Casimir bounds for Cr₅Mn₃ as an 8-site fragment of the face-centred cubic lattice

Sites 1, 2, 4, 6, 8 are Cr³⁺ (s = 3/2); sites 3, 5, 7 are Mn²⁺ (s = 5/2). H = Σ J Sᵢ·Sⱼ over 17 bonds (model values, cm⁻¹):
J = 8 on 1–3, 1–5, 1–7, 2–5, 2–7, 3–4, 3–6, 4–7, 5–8, 6–7, 7–8
J = 6 on 1–2, 1–6, 2–4, 6–8
J = 4 on 3–7, 5–7
Bound E₀, the lowest of its 221,184 energies, by splitting H into solvable pieces.

Bounds are rounded outwards (lower ones down, upper ones up). Gaps, the slack and its shares come from the printed numbers.

If H is a sum of pieces, E₀ is at least the sum of their lowest eigenvalues. S(A) sums the spins on the sites A, so S(A)² = Σ s(s+1) + 2Σ Sᵢ·Sⱼ. Two such spins of sizes a and b, coupled to c (written a ⊗ b → c), have S(A)·S(B) = [c(c+1) − a(a+1) − b(b+1)]/2. Images are under (2 6)(3 5)(4 8).

Minimizing each bond, E₀ ≥ −4×6×(3/2)×(3/2 + 1) − 11×8×(3/2)×(5/2 + 1) − 2×4×(5/2)×(5/2 + 1) = −622. That would need S₇·S(1…6,8) = −5×5.25 − 2×8.75 = −43.75, below its minimum −33.75.

A star is a site with some of its neighbours. A linear program shares the couplings among stars:
  2 S₇·S(1…6,8) ≥ −2×(5/2)×(25/2 + 1) = −67.5
  6 S₁·S(2,3,5,6,7) ≥ −6×(3/2)×(21/2 + 1) = −103.5
  2 S₃·S(1,4,6,7) ≥ −2×(5/2)×(7 + 1) = −40; likewise S₅·S(1,2,7,8)
  6 S₂·S(4,5,7) ≥ −6×(3/2)×(13/2 + 1) = −67.5; likewise S₆·S(3,7,8)
  6 S₄·S(3,7) ≥ −6×(3/2)×(5 + 1) = −54; likewise S₈·S(5,7)
Pairs in several pieces get their full J: 6 + 2 = 8 on 1–3, 1–7, 2–5, 2–7, 3–4, 4–7; 2×2 = 4 on 3–7 (and pairs equivalent by symmetry). So E₀ ≥ −67.5 − 103.5 − 2×40 − 2×67.5 − 2×54 = −494. No weights do better: ⟨Sᵢ·Sⱼ⟩ = −2.25 on 1–2, 1–6, 2–4, 6–8; −4.5 on 1–3, 1–5; −3.75 on 1–7, 2–7, 6–7; −5.25 on 2–5, 3–6; −4 on 3–4, 5–8; −6.25 on 3–7, 5–7; −5 on 4–7, 7–8 obeys all such inequalities at this energy. But it makes S(1,2,5,7)² = 25 + 2×(−2.25 − 4.5 − 2×3.75 − 5.25 − 6.25) = −26.5, below its minimum 0.

Adding triangles and tetrahedra:
  2 S(1,2,5,7)² ≥ 0; likewise S(1,3,6,7)²
  2 S₃·S(1,4,6) ≥ −2×(5/2)×(9/2 + 1) = −27.5; likewise S₅·S(1,2,8)
  S(1,2,5)² ≥ (1/2)×(3/2) = 0.75; likewise S(1,3,6)²
  2 S(2,4,7)² ≥ 2×(1/2)×(3/2) = 1.5; likewise S(6,7,8)²
  2 S₄·S(2,3) ≥ −2×(3/2)×(4 + 1) = −15; likewise S₈·S(5,6)
  4 S₄·S(3,7) ≥ −4×(3/2)×(5 + 1) = −36; likewise S₈·S(5,7)
Pairs in several pieces get their full J: 4 + 2 = 6 on 1–2, 2–4; 4 + 2×2 = 8 on 1–3, 2–5, 3–4; 2×4 = 8 on 1–7, 2–7, 4–7 (and pairs equivalent by symmetry). Subtract the squares' s(s+1) terms, 20×3.75 + 14×8.75 = 197.5. So E₀ ≥ −2×27.5 + 2×0.75 + 2×1.5 − 2×15 − 2×36 − 197.5 = −350. Bicliques such as S(1,7)·S(2,3,5,6) gain nothing.

S(A)², S(B)² and S(A)·S(B) commute, so mixed pieces are solvable too, bonded or not:
  4 S(1,2)·S(5,7) + S(1,2)² + 1.5 S(5,7)² is least at 3 ⊗ 4 → 1: 4×(−15) + 12 + 1.5×20 = −18 [2 images]
  6 S₄·S(2,3,7) + S(2,3,7)² is least at 3/2 ⊗ 9/2 → 3: 6×(−8.25) + 24.75 = −24.75 [2 images]
  2 S(1,2,5)² ≥ 2×(1/2)×(3/2) = 1.5; likewise S(1,3,6)²
  −1.6 S₃·S(2,7) + S(2,7)² is least at 5/2 ⊗ 2 → 9/2: −1.6×5 + 6 = −2 [2 images]
  2 S₄·S(3,7) + 0.3 S(3,7)² is least at 3/2 ⊗ 5 → 7/2: 2×(−9) + 0.3×30 = −9 [2 images]
  −0.4 S₂·S₃ ≥ −0.4×(3/2)×(5/2) = −1.5; likewise S₅·S₆
Pairs in several pieces get their full J: 4 + 2 = 6 on 1–2; 2×4 = 8 on 1–3, 1–7, 2–5; 2 − 0.4 − 1.6 = 0 on 2–3; 4 + 2×2 = 8 on 2–7; 6 + 2 = 8 on 3–4, 4–7; 3 + 2 + 0.6 − 1.6 = 4 on 3–7 (and pairs equivalent by symmetry). Subtract the squares' s(s+1) terms, 16×3.75 + 17.2×8.75 = 210.5. So E₀ ≥ −2×18 − 2×24.75 + 2×1.5 − 2×2 − 2×9 − 2×1.5 − 210.5 = −318.

Any state's mean energy bounds E₀ from above. A collinear state with 3, 5, 7 down frustrates 1–2, 1–6, 2–4, 3–7, 5–7, 6–8 and gives −11×30 + 4×13.5 + 2×25 = −226. In a coupled state Sᵢ acts as gᵢS(A) (projection theorem), with g = 1 at first. Joining A to B adds the energy K times the product S(A)·S(B), where K = Σ J gᵢgⱼ over the bonds between them:
  Align S(1,2,8) to 9/2: g = 1/3, inner bonds 6×2.25 = 13.5.
  Align S(3,7) to 5: g = 1/2, inner bonds 4×6.25 = 25.
  Align S(4,6) to 3: g = 1/2.
  S(1,2,8) with S₅, 9/2 ⊗ 5/2 → 2: product (6 − 24.75 − 8.75)/2 = −13.75, K = 3×8×(1/3) = 8, energy −110; g scales by (24.75 − 13.75)/6 = 11/6 and −5/6.
  S(1,2,5,8) with S(4,6), 2 ⊗ 3 → 5: product (30 − 6 − 12)/2 = 6, K = 3×6×(1/2)×(11/18) = 5.5, energy 33; g scales by (6 + 6)/30 = 2/5 and 3/5.
  S(1,2,4,5,6,8) with S(3,7), 5 ⊗ 5 → 0: product (0 − 30 − 30)/2 = −30, K = 4×8×(11/45)×(1/2) + 4×8×(3/10)×(1/2) + 4×(−1/3)×(1/2) = 362/45, energy −724/3.
So E₀ ≤ 13.5 + 25 − 110 + 33 − 724/3 = −1679/6, with S = 0.

method | certified E₀ | relative gap to −287.31
17 bonds | ≥ −622.00 | 116%
+ 198 stars | ≥ −494.00 | 72%
+ 14 triangles and tetrahedra | ≥ −350.00 | 22%
+ 35 bicliques | ≥ −350.00 | 22%
12 pieces as above | ≥ −318.00 | 11%
best mixed pieces found (0.1 s) | ≥ −293.18 | 2.0%
SDP, ⟨O†O⟩ ≥ 0 for O linear in the spins (16 moments, <0.1 s) | ≥ −346.33 | 21%
SDP, O quadratic (230 moments, <0.1 s) | ≥ −288.39 | 0.38%
collinear | ≤ −226.00 | 21%
coupled | ≤ −279.83 | 2.6%
matrix-product state (56 multiplets kept, S = 0, 0.5 s) | ≤ −287.31 | 0

Uncertified ⟨Sᵢ·Sⱼ⟩, averaged over images, in the matrix-product state (coupled state in brackets): 1.92 (2.04) on 1–2, −3.79 (−4.13) on 1–3, −4.06 (−3.67) on 1–7, 1.27 (1.83) on 2–4, −4.80 (−4.54) on 2–5, −3.77 (−4.08) on 2–7, −4.72 (−4.54) on 3–4, 5.33 (5.63) on 3–7, −3.90 (−4.08) on 4–7. The last split's slack, −287.31 + 318 = 30.69, divides among its pieces by how far their means in that state (from unrounded correlations) exceed their minima:
piece | mean | minimum | share with images
4 S(1,2)·S(5,7) + S(1,2)² + 1.5 S(5,7)² | −12.1 | −18 | 38%
2 S(1,2,5)² | 5.8 | 1.5 | 28%
−0.4 S₂·S₃ | 0.7 | −1.5 | 14%
6 S₄·S(2,3,7) + S(2,3,7)² | −23.3 | −24.75 | 9%
−1.6 S₃·S(2,7) + S(2,7)² | −0.77 | −2 | 8%
2 S₄·S(3,7) + 0.3 S(3,7)² | −8.80 | −9 | 1%
Rounding makes the shares total 98%.